Boundary terms in a cluster bound for the spinless t–V model on a chain with four-rings, pentagons and four sites per cell at n = 1/2

Spinless fermions move on an infinite one-dimensional lattice with sites A, B, C and D in each cell. Each cell's bonds, with the far end's cell offset in brackets, are of four types:
  α: A–B, C–D
  β: A–D, B–C
  γ: A–B(1), D–C(1)
  δ: C–A(1)
Coordination numbers are 4 for A and C, and 3 for B and D.

  H = Σ_bonds [−t T_ij + V q_i q_j],

with T_ij = c†_i c_j + h.c. and q_i = n_i − ½. Here t = 1 and V = 6. There are n = 1/2 fermions per site, or 2 per cell, and e is the ground-state energy per site.

Take the cluster A0 B0 C0 D0 A1 B1, with sites numbered 1 to 6 in that order. Sites are named by position, so B1 is site B of cell 1. Which equalities between the means of equivalent operators raise its lower bound on e most, starting from equal weights?

Bounds are rounded outwards (lower ones down, upper ones up). Gaps and percentages come from the printed numbers.

Averaging a ground state over the lattice's symmetries keeps its energy and gives equivalent terms equal means. The equivalent sites are A ~ C and B ~ D. So if a cluster operator h has the same total coefficient, for each type of term, as one cell of H − μ Σ q_i, then 4e = ⟨h⟩, which is at least the lowest level λ of h over all sectors of particle number. Each bound has its own best μ, and a cluster's means refer to a mixture of the lowest states of h with the right density. The cluster has the bonds α 12 34 56, β 14 23, γ 16, δ 35. Equal weights give
  h = −(2/3)(T_12 + T_34 + T_56) − (T_14 + T_23 + T_35) − 2 T_16 + 4(q_1 q_2 + q_3 q_4 + q_5 q_6) + 6(q_1 q_4 + q_2 q_3 + q_3 q_5) + 12 q_1 q_6 − μ[(2/3)(q_1 + q_2 + q_3 + q_4 + q_5 + q_6)],
and e ≥ −2.5182 at μ ≈ −0.01. The largest sector has 20 states. Some of the means that should agree are (uncertified)
  T_12 0.081, T_34 0.154, T_56 0.026;
  q_1 q_2 −0.146, q_3 q_4 −0.206, q_5 q_6 0.129;
  T_14 0.149, T_23 0.284;
  q_1 q_4 −0.152, q_2 q_3 −0.216.

Upper bounds come from trial states. Uncorrelated sites, filled at random, have energy 0. A Hartree–Fock state in a quadrupled cell (densities that differ by up to 0.96 on equivalent sites) gives e ≤ −2.0442. A matrix-product state of bond dimension 16 gives e ≤ −2.0406. A gap is the distance from a lower bound to −2.0442, relative to the energy 2.0442 gained over the uncorrelated sites.

If operators F and G are equivalent in the lattice, a multiple of F − G may be added to h, and the best one forces ⟨F⟩ = ⟨G⟩. For the five types of operator whose means disagree most, among simple ones on up to three orbitals, imposing just the most violated relation gives
  q_4 q_5 − q_3 q_6, with mean 0.339: e ≥ −2.4072;
  q_5 q_6 − q_3 q_4, with mean 0.335: e ≥ −2.4046;
  T_23 − T_14, with mean 0.135: e ≥ −2.5128;
  T_34 − T_56, with mean 0.128: e ≥ −2.5107;
  q_1 q_4 − q_2 q_3, with mean 0.064: e ≥ −2.4983.
Each step below makes such trials and keeps the best, reoptimizing all coefficients. An arrow is a translation, and ~ another symmetry.
step | F | G | their sites | ⟨F⟩, ⟨G⟩ before | both after | lower bound | its rise as a share of the starting gap
1 | q_5 q_6 | q_3 q_4 | A1 B1 ~ C0 D0 | 0.129, −0.206 | −0.072 | −2.4046 | 24%
2 | T_23 | T_14 | B0 C0 ~ A0 D0 | 0.658, 0.316 | 0.416 | −2.3743 | 6.4%
3 | T_56 | T_12 | A1 B1 → A0 B0 | 0.248, 0.053 | 0.129 | −2.3608 | 2.8%
4 | T_36 | T_45 | C0 B1 ~ D0 A1 | −0.047, −0.140 | −0.060 | −2.3584 | 0.5%
5 | q_2 T_14 | q_4 T_23 | B0 A0 D0 ~ D0 B0 C0 | 0.023, −0.098 | −0.021 | −2.3574 | 0.2%
6 | q_3 T_56 | q_5 T_34 | C0 A1 B1 ~ A1 C0 D0 | 0.040, 0.010 | 0.020 | −2.3558 | 0.3%
7 | q_1 q_4 | q_2 q_3 | A0 D0 ~ B0 C0 | −0.160, −0.173 | −0.164 | −2.3554 | 0.1%
8 | q_3 q_4 | q_1 q_2 | C0 D0 ~ A0 B0 | −0.039, −0.056 | −0.045 | −2.3524 | 0.6%
9 | q_5 T_36 | q_3 T_45 | A1 C0 B1 ~ C0 D0 A1 | −0.019, −0.036 | −0.024 | −2.3518 | 0.1%
10 | q_4 T_13 | q_2 T_13 | D0 A0 C0 ~ B0 A0 C0 | −0.006, −0.017 | −0.011 | −2.3513 | 0.1%
11 | q_4 T_56 | q_6 T_34 | D0 A1 B1 ~ B1 C0 D0 | −0.002, −0.015 | −0.008 | −2.3510 | 0.1%
12 | q_6 T_35 | q_4 T_35 | B1 C0 A1 ~ D0 C0 A1 | 0.002, −0.009 | −0.002 | −2.3507 | 0.1%
13 | q_3 T_46 | q_5 T_46 | C0 D0 B1 ~ A1 D0 B1 | 0.007, −0.0004 | 0.003 | −2.3506 | 0.02%
14 | q_1 T_23 | q_3 T_14 | A0 B0 C0 ~ C0 A0 D0 | 0.015, 0.007 | 0.011 | −2.3505 | 0.02%

Steps 4, 5, 6, 9, 10, 11, 12, 13 and 14 bring in operators that h did not contain. Rounded to three decimals, the final certificate, at μ = −0.069, adds to h
  2.521(q_5 q_6 − q_3 q_4) + 0.482(T_23 − T_14) + 0.432(T_56 − T_12) + 0.28(T_36 − T_45) − 0.059(q_2 T_14 − q_4 T_23) + 0.297(q_3 T_56 − q_5 T_34) + 1.46(q_1 q_4 − q_2 q_3) + 1.529(q_3 q_4 − q_1 q_2) + 0.404(q_5 T_36 − q_3 T_45) + 0.312(q_4 T_13 − q_2 T_13) + 0.218(q_4 T_56 − q_6 T_34) + 0.201(q_6 T_35 − q_4 T_35) + 0.146(q_3 T_46 − q_5 T_46) + 0.097(q_1 T_23 − q_3 T_14).
With 0, 1, 2, … fermions the lowest levels are about 10.36, −2.18, −9.402, −9.402, −9.402, −2.03, 10.64. The proved minimum gives e ≥ −9.4022/4 ≥ −2.3506. A separate certificate, not shown, has less rounded coefficients, and its own minimum over all particle numbers gives −2.3505.

Optimizing the weights of H's terms imposes 10 relations and gives −2.3551. Whole families add to that:
family | more relations | lower bound | share of that gap closed
+ q_k T_ij | 12 | −2.3520 | 1.0%
+ T_ij | 1 | −2.3533 | 0.6%
+ q_i q_j | 1 | −2.3549 | 0.1%
+ q_k q_i q_j | 4 | −2.3549 | 0.1%
+ the families on up to two orbitals together | 2 | −2.3533 | 0.6%
+ the families on up to three orbitals together | 18 | −2.3500 | 1.6%
The single families' largest mismatches at the optimized weights are q_5 T_36 −0.016 against q_3 T_45 −0.044; T_36 −0.049 against T_45 −0.116; q_3 q_6 0.016 against q_4 q_5 0.014; q_3 q_4 q_6 0.004 against q_4 q_5 q_6 0.003.
The last row took <0.1 s from a warm start, and the 14 chosen relations reach 99.7% of its gain over their starting point.

The gap 0.3058 of the best bound splits among the terms of H by the difference of their uncertified means:
term | coefficient per site | mean in the bound | in the best trial state | part of the gap
T_ij on α bonds | −0.5 | 0.0962 | 0.0692 | 0.014
q_i q_j on α bonds | 3 | −0.0445 | −0.0227 | 0.065
T_ij on β bonds | −0.5 | 0.3534 | 0.2841 | 0.035
q_i q_j on β bonds | 3 | −0.1667 | −0.2349 | −0.205
T_ij on γ bonds | −0.5 | 0.6717 | 0.1881 | 0.242
q_i q_j on γ bonds | 3 | −0.2245 | −0.2161 | 0.025
T_ij on δ bonds | −0.25 | 0.6497 | 0.1488 | 0.125
q_i q_j on δ bonds | 1.5 | −0.2133 | −0.2101 | 0.005

Result: −2.3500 ≤ e ≤ −2.0442, a gap of 15%. The lower bound comes from adding the families on up to three orbitals together, by a separate certificate that is not shown.